Anticommuting sets for a compass model in a field on a pentagon

Each site has a spin ½ with Pauli matrices X, Y, Z, and a string is a product of these. Enclose the lowest eigenvalue E₀ of
  (a) H = −Y₁Y₂ − Z₁Z₅ − X₂X₃ − Z₃Z₄ − X₄X₅ − Z₁ − Z₂ − Z₃ − Z₄ − Z₅
  (b) H = −Z₁Z₂ − X₁X₅ − Y₂Y₃ − X₃X₄ − Z₄Z₅ − 2Y₁ − 2Y₂ − 2Y₃ − 2Y₄ − 2Y₅

Bounds are rounded outwards (lower ones down, upper ones up). Percentages come from the rounded numbers as printed.

(a) Giving each term its own lowest eigenvalue, E₀ ≥ −10. These terms anticommute:
  Y₁Y₂ with Z₁Z₅, X₂X₃, Z₁, Z₂
  Z₁Z₅ with X₄X₅
  X₂X₃ with Z₃Z₄, Z₂, Z₃
  Z₃Z₄ with X₄X₅
  X₄X₅ with Z₄, Z₅
A sum Σ aP of mutually anticommuting strings squares to Σ a², so it is at least −√(Σ a²). Splitting the terms into such groups,
  −Z₂ − Y₁Y₂ − X₂X₃ ≥ −√(1 + 1 + 1) = −√3
  −X₄X₅ − Z₅ ≥ −√(1 + 1) = −√2
  −Z₁ − Z₃ − Z₄ − Z₃Z₄ − Z₁Z₅ ≥ −5 (term by term)
and E₀ ≥ −5 − √2 − √3 ≥ −8.1463.

Putting a = ⟨P⟩ gives Σ⟨P⟩² ≤ 1 on any such set. These inequalities can be added with weights, even where the sets overlap. The weighted sets
  2 × {Y₁Y₂, Z₁}
  2 × {Y₁Y₂, X₂X₃, Z₂}
  2 × {X₂X₃, Z₃}
  1 × {X₂X₃, Z₃Z₄}
  1 × {Z₃Z₄, X₄X₅}
  2 × {X₄X₅, Z₄}
  2 × {X₄X₅, Z₅}
  1 × {Y₁Y₂, Z₁Z₅}
  1 × {Z₁Z₅, X₄X₅}
add up to 5⟨Y₁Y₂⟩² + 2⟨Z₁Z₅⟩² + 5⟨X₂X₃⟩² + 2⟨Z₃Z₄⟩² + 6⟨X₄X₅⟩² + 2⟨Z₁⟩² + 2⟨Z₂⟩² + 2⟨Z₃⟩² + 2⟨Z₄⟩² + 2⟨Z₅⟩² ≤ 14. By Cauchy–Schwarz, with each squared coupling divided by its coefficient in that sum,
  ⟨H⟩² ≤ 14·(1/5 + 1/2 + 1/5 + 1/2 + 1/6 + 1/2 + 1/2 + 1/2 + 1/2 + 1/2) = 854/15,
so E₀ ≥ −7.5455.

For an upper bound, start from the state with Z₁ = Z₂ = Z₃ = Z₄ = Z₅ = 1. With c = cos θ and s = sin θ, U = exp(iθG/2) has U†PU = cP + i·sPG if P anticommutes with G. Apply U in turn for
  G = X₂Y₃, c₁ = 24/25, s₁ = −7/25
  G = X₁Y₂, c₂ = 24/25, s₂ = 7/25
  G = Y₄X₅, c₃ = 24/25, s₃ = −7/25
Only products of the fixed strings have nonzero means in the starting state, so ⟨Y₁Y₂⟩ = s₂ = 7/25, ⟨Z₁Z₅⟩ = c₂c₃ = 576/625, ⟨X₂X₃⟩ = −s₁c₂ = 168/625, ⟨Z₃Z₄⟩ = c₁c₃ = 576/625, ⟨X₄X₅⟩ = −s₃ = 7/25, ⟨Z₁⟩ = c₂ = 24/25, ⟨Z₂⟩ = c₁c₂ = 576/625, ⟨Z₃⟩ = c₁ = 24/25, ⟨Z₄⟩ = ⟨Z₅⟩ = c₃ = 24/25. This gives ⟨H⟩ = −7/25 − 576/625 − 168/625 − 576/625 − 7/25 − 24/25 − 576/625 − 24/25 − 24/25 − 24/25 = −7.4336.

Hence −7.5455 ≤ E₀ ≤ −7.4336, a gap of 1.5% of the trial energy's depth below the spectrum's mean (at 0). Numerically (uncertified) E₀ ≈ −7.4437, so the lower bound has 91% of the slack. In the numerical ground state the sets have Σ⟨P⟩² ≈ 1.00, 1.00, 1.00, 0.94, 0.91, 1.00, 1.00, 0.94, 0.91. Equality in the bound would need, among other things, ⟨Y₁Y₂⟩ ≈ 0.37, ⟨X₂X₃⟩ ≈ 0.37 and ⟨X₄X₅⟩ ≈ 0.31, where that state has 0.30, 0.30 and 0.25.

(b) Term by term, E₀ ≥ −15. These terms anticommute:
  Z₁Z₂ with X₁X₅, Y₂Y₃, Y₁, Y₂
  X₁X₅ with Z₄Z₅, Y₁, Y₅
  Y₂Y₃ with X₃X₄
  X₃X₄ with Z₄Z₅, Y₃, Y₄
  Z₄Z₅ with Y₄, Y₅
Grouping the terms,
  −2Y₁ − Z₁Z₂ − X₁X₅ ≥ −√(4 + 1 + 1) = −√6
  −X₃X₄ − 2Y₄ − Z₄Z₅ ≥ −√(1 + 4 + 1) = −√6
  −2Y₂ − 2Y₃ − Y₂Y₃ − 2Y₅ ≥ −7 (term by term)
and E₀ ≥ −7 − 2√6 ≥ −11.8990.

The weighted sets
  4 × {Z₁Z₂, Y₂}
  1 × {Z₁Z₂, Y₂Y₃}
  1 × {Y₂Y₃, X₃X₄}
  4 × {X₃X₄, Y₃}
  4 × {Z₁Z₂, X₁X₅, Y₁}
  4 × {X₃X₄, Z₄Z₅, Y₄}
  4 × {X₁X₅, Z₄Z₅, Y₅}
add up to 9⟨Z₁Z₂⟩² + 8⟨X₁X₅⟩² + 2⟨Y₂Y₃⟩² + 9⟨X₃X₄⟩² + 8⟨Z₄Z₅⟩² + 4⟨Y₁⟩² + 4⟨Y₂⟩² + 4⟨Y₃⟩² + 4⟨Y₄⟩² + 4⟨Y₅⟩² ≤ 22. By Cauchy–Schwarz,
  ⟨H⟩² ≤ 22·(1/9 + 1/8 + 1/2 + 1/9 + 1/8 + 4/4 + 4/4 + 4/4 + 4/4 + 4/4) = 2365/18,
so E₀ ≥ −11.4625.

For an upper bound, start from the state with Y₁ = Y₂ = Y₃ = Y₄ = Y₅ = 1. Apply U in turn for
  G = Z₄X₅, c₁ = 24/25, s₁ = −7/25
  G = Z₁X₅, c₂ = 40/41, s₂ = 9/41
  G = Z₃X₄, c₃ = 40/41, s₃ = 9/41
  G = X₁Z₂, c₄ = 40/41, s₄ = −9/41
Then ⟨Z₁Z₂⟩ = −c₂s₄ = 360/1681, ⟨X₁X₅⟩ = s₂ = 9/41, ⟨Y₂Y₃⟩ = c₃c₄ = 1600/1681, ⟨X₃X₄⟩ = s₃ = 9/41, ⟨Z₄Z₅⟩ = −s₁c₂c₃ = 448/1681, ⟨Y₁⟩ = c₂c₄ = 1600/1681, ⟨Y₂⟩ = c₄ = 40/41, ⟨Y₃⟩ = c₃ = 40/41, ⟨Y₄⟩ = c₁c₃ = 192/205, ⟨Y₅⟩ = c₁c₂ = 192/205. This gives ⟨H⟩ = −360/1681 − 9/41 − 1600/1681 − 9/41 − 448/1681 − 2·(1600/1681) − 2·(40/41) − 2·(40/41) − 2·(192/205) − 2·(192/205) ≤ −11.4239.

Hence −11.4625 ≤ E₀ ≤ −11.4239, a gap of 0.34% of the trial energy's depth below the spectrum's mean (at 0). Numerically E₀ ≈ −11.4362, so the lower bound has 68% of the slack. In the ground state the sets have Σ⟨P⟩² ≈ 1.00, 0.96, 0.96, 1.00, 1.00, 1.00, 1.00. Equality in the bound would need, among other things, ⟨Y₅⟩ ≈ 0.96, ⟨Z₁Z₂⟩ ≈ 0.21 and ⟨X₃X₄⟩ ≈ 0.21, where that state has 0.94, 0.19 and 0.19.